Two-dimensional H in a trap and in an electric field of 200: a lower bound from the local energy, built term by term

An electron moves in the xz plane at distance r from a nucleus of charge 1 fixed at the origin. A harmonic trap of frequency 30 is centred on the origin. An electric field of 200 is parallel to z. E is the ground-state energy. In atomic units
  H = −∇²/2 + V, with V = −1/r + 200z + 450r².
A large variational calculation gives E ≈ 1.9673 (computed). The task is to prove a lower bound without a basis set.

The configurations are |z| ≤ r. The lowest state is unique and has no nodes, so it is a function of r and z. With Δ = ∇²,
  |∇r|² = 1, |∇z|² = 1, ∇r·∇z = z/r, Δr = 1/r, Δz = 0.

The local energy of φ = exp(−S) is
  W = Hφ/φ = V + ΔS/2 − |∇S|²/2.
For any state ψ of this form, integration by parts gives ⟨ψ|H − W|ψ⟩ = ∫|∇ψ − ψ∇φ/φ|²/2 ≥ 0, so E ≥ inf W (Barta's inequality). Here S must be finite inside the region. It may have cusps, but no kink across a line, which would add a delta function to W. W is concave in the coefficients of S, so optimizing them is a convex problem with one constraint for each configuration, and only a few constraints are active. Adding a multiple of f to S changes W at the rate Δf/2 − ∇S·∇f. It can raise the best bound by at most its coefficient times the sum of these rates, weighted by the active constraints' Lagrange multipliers. Limits are for ε → 0⁺. Where W diverges, the constraint is that its leading coefficient is not negative, and the rates are those of that coefficient. The rates use the printed coefficients. Multipliers and optimized values are only computed. The multipliers add up to 1, apart from those where W diverges, and negligible ones are left out. “Proved” means that W ≥ the bound, with its denominators cleared, was verified rigorously for all configurations by Bernstein subdivision. Proved bounds are rounded down, and the gaps and their percentages come from the bounds and E as printed.

Start with S = αr + βz, for which
  W = (α − 2)/(2r) − α²/2 − β²/2 − αβz/r + 200z + 450r².
With β = 5 and α = 5.6, E ≥ −14.9 is proved, which leaves a gap of 17 to the computed E.
At the optimum, the active constraints are:
  (1) r = 0.26, z = −0.26 (along −z): W = −α²/2 + αβ − β²/2 + 25α/13 − 16527/650, multiplier 0.89
  (2) r = 0.09, z = 0.09 (along +z): W = −α²/2 − αβ − β²/2 + 50α/9 + 18961/1800, multiplier 0.11
Constraint (1) lies on r = ℓ, z = −ℓ for some ℓ, where
  W = (α − 2)/(2ℓ) − (α − β)²/2 − 200ℓ + 450ℓ².

Each new term comes from a scan of simple ones, with constants sized from the variational wave function. Every candidate in turn is added, with all the coefficients roughly optimized, and one is picked by how much of the gap it closes, with a penalty for a long Δf. The other candidates shown are sampled afterwards, favouring those that gain, but leaving out any that beat it or nearly tie. Pairs of the candidates shown are tried too, though some may be skipped. A pair is kept only if it looks clearly better than those tried that include the term picked and have no tiny coefficient. The search also tries dropping a term that it added earlier, or changing any constant in it. These tries are reported only when they are adopted.

Round 1. About 45 candidates are tried for a term γf, including these:
  f = z²/r, Δf = 2/r − 3z²/r³.
  f = r², Δf = 4.
  f = r² − z², Δf = 2.
  f = z³/(1 + r)², Δf = 6z/(1 + r)² − 14z³/(r(1 + r)³) + 6z³/(1 + r)⁴.
  f = 1/(0.1 + r + z), Δf = −1/(r(0.1 + r + z)²) + 4/(0.1 + r + z)³ + 4z/(r(0.1 + r + z)³).
  f = z²/(0.05 + r²), Δf = 2/(0.05 + r²) − 12z²/(0.05 + r²)² + 8r²z²/(0.05 + r²)³.
One more from the sample is left out, because its weighted sum of rates is unreliable.
With all the coefficients optimized again:
  f | rates at (1), (2) | weighted sum | best γ | bound
  z²/r | −2.5, −16 | −4.0 | −0.80 | −12.3
  r² | 1.7, 0.092 | 1.5 | 11 | −2.9
  r² − z² | 1, 1 | 1 | 5.8 | −11.2
  z³/(1 + r)² | −0.21, −0.020 | −0.19 | −30 | −12.1
  1/(0.1 + r + z) | −190, 380 | −130 | −0.011 | −13.6
  z²/(0.05 + r²) | −11, −24 | −12 | −0.42 | −11.0
Keep r², so that S = αr + βz + γr².
With γ = 11, β = 5.4 and α = 2.2, E ≥ −3 is proved, which leaves a gap of 5.0.
At the optimum, the active constraints are:
  (1) r = 0.326, z = −0.326 (along −z): multiplier 0.67
  (2) r = 0.037, z = 0.037 (along +z): multiplier 0.33
Constraint (2) lies on r = ℓ, z = ℓ for some ℓ, where
  W = (α − 2)/(2ℓ) + 2γ + 200ℓ + 450ℓ² − (α + β + 2γℓ)²/2.

Round 2. About 40 candidates are tried for a term δf, including these:
  f = rz, Δf = 3z/r.
  f = z²/(0.2 + r)², Δf = 2/(0.2 + r)² − 10z²/(r(0.2 + r)³) + 6z²/(0.2 + r)⁴.
  f = ln(0.2 + r − z), Δf = 1/(r(0.2 + r − z)) − 2/(0.2 + r − z)² + 2z/(r(0.2 + r − z)²).
  f = z/(0.02 + r²), Δf = 8r²z/(0.02 + r²)³ − 8z/(0.02 + r²)².
  f = ln(0.05 + r² − z²), Δf = 2/(0.05 + r² − z²) − 4r²/(0.05 + r² − z²)² + 4z²/(0.05 + r² − z²)².
  f = z³/(0.2 + r)³, Δf = 6z/(0.2 + r)³ − 21z³/(r(0.2 + r)⁴) + 12z³/(0.2 + r)⁵.
  f = z/(0.2 + r)², Δf = 6z/(0.2 + r)⁴ − 6z/(r(0.2 + r)³).
With all the coefficients optimized again:
  f | rates at (1), (2) | weighted sum | best δ | bound
  rz | 1.1, 0.88 | 1.0 | 1.5 | −1.5
  z²/(0.2 + r)² | −7.0, −4.1 | −6.0 | −0.35 | −1.1
  ln(0.2 + r − z) | −10, 68 | 16 | 0.40 | 1.4
  z/(0.02 + r²) | −8.5, −650 | −220 | −0.027 | −0.5
  ln(0.05 + r² − z²) | 20, 20 | 20 | 0.067 | −2.0
  z³/(0.2 + r)³ | 6.0, 2.0 | 4.7 | 0.41 | −1.3
  z/(0.2 + r)² | 4.4, −290 | −93 | −0.062 | −0.8
Keep ln(0.2 + r − z), so that S = αr + βz + γr² + δ ln(0.2 + r − z).
With δ = 0.4, γ = 14.6, β = 6.8 and α = 0.09, E ≥ 1.42 is proved, which leaves a gap of 0.55.
At the optimum, the active constraints are:
  (1) r = 0.272, z = −0.202 (at 138° to +z): multiplier 0.93
  (2) r = 0.018, z = −0.018 (along −z): multiplier 0.07

Round 3. About 40 candidates are tried for a term ηf, including these:
  f = z³/r², Δf = 6z/r² − 8z³/r⁴.
  f = ln(0.2 + r), Δf = 5/(r(1 + 5r)²).
  f = z²/r.
One more from the sample is left out, because its weighted sum of rates is unreliable.
With all the coefficients optimized again:
  f | rates at (1), (2) | weighted sum | best η | bound
  z³/r² | −5.1, 53 | −1.0 | no gain (meaning under about 1% of what is left to gain)
  ln(0.2 + r) | −6.9, 130 | 2.7 | 0.12 | 1.65
  z²/r | 2.6, −25 | 0.67 | no gain
Keep ln(0.2 + r), so that S = αr + βz + γr² + δ ln(0.2 + r − z) + η ln(0.2 + r).
With η = 0.12, δ = 0.38, γ = 15, β = 6.77 and α = −0.36, E ≥ 1.64 is proved, which leaves a gap of 0.33.
At the optimum, the active constraints are:
  (1) r = 0.291, z = −0.241 (at 146° to +z): multiplier 0.78
  (2) r = 0.052, z = −0.014 (at 106° to +z): multiplier 0.22
  (3) r = 2/ε, z = 0 (far away, at 90° to +z): ε²W → 1800 − 8γ², multiplier 0.0007

Round 4. About 40 candidates are tried for a term ζf, including these:
  f = z/(0.02 + r²).
  f = 1/(0.1 + r + z).
  f = rz.
  f = 1/(0.2 + r − z), Δf = −1/(r(0.2 + r − z)²) + 4/(0.2 + r − z)³ − 4z/(r(0.2 + r − z)³).
One more from the sample is left out, because its weighted sum of rates is unreliable.
With all the coefficients optimized again:
  f | rates at (1), (2), (3) | weighted sum | best ζ | bound
  z/(0.02 + r²) | −21, −110, 0 | −41 | −0.0046 | 1.79
  1/(0.1 + r + z) | 140, 380, 0 | 190 | 0.00013 | 1.67
  rz | 0.093, −0.61, 0 | −0.062 | no gain
  1/(0.2 + r − z) | 16, −41, 0 | 3.5 | 0.0065 | 1.67
Keep z/(0.02 + r²), so that S = αr + βz + γr² + δ ln(0.2 + r − z) + η ln(0.2 + r) + ζz/(0.02 + r²).
With ζ = −0.0046, η = 0.2, δ = 0.29, γ = 15, β = 6.689 and α = −0.358, E ≥ 1.789 is proved, which leaves a gap of 0.18.
The search went further, but those steps are left out, as each gained little or was not proved.

In all, S = −0.358r + 6.689z + 15r² + 0.29 ln(0.2 + r − z) + 0.2 ln(0.2 + r) − 0.0046z/(0.02 + r²)
gives E ≥ 1.789. The gap is 1.1% of the first one. Optimized, all the terms give 1.794, and leaving out one that was added earlier would give:
  without r²: −7.4
  without ln(0.2 + r − z): 0.63
  without ln(0.2 + r): 1.51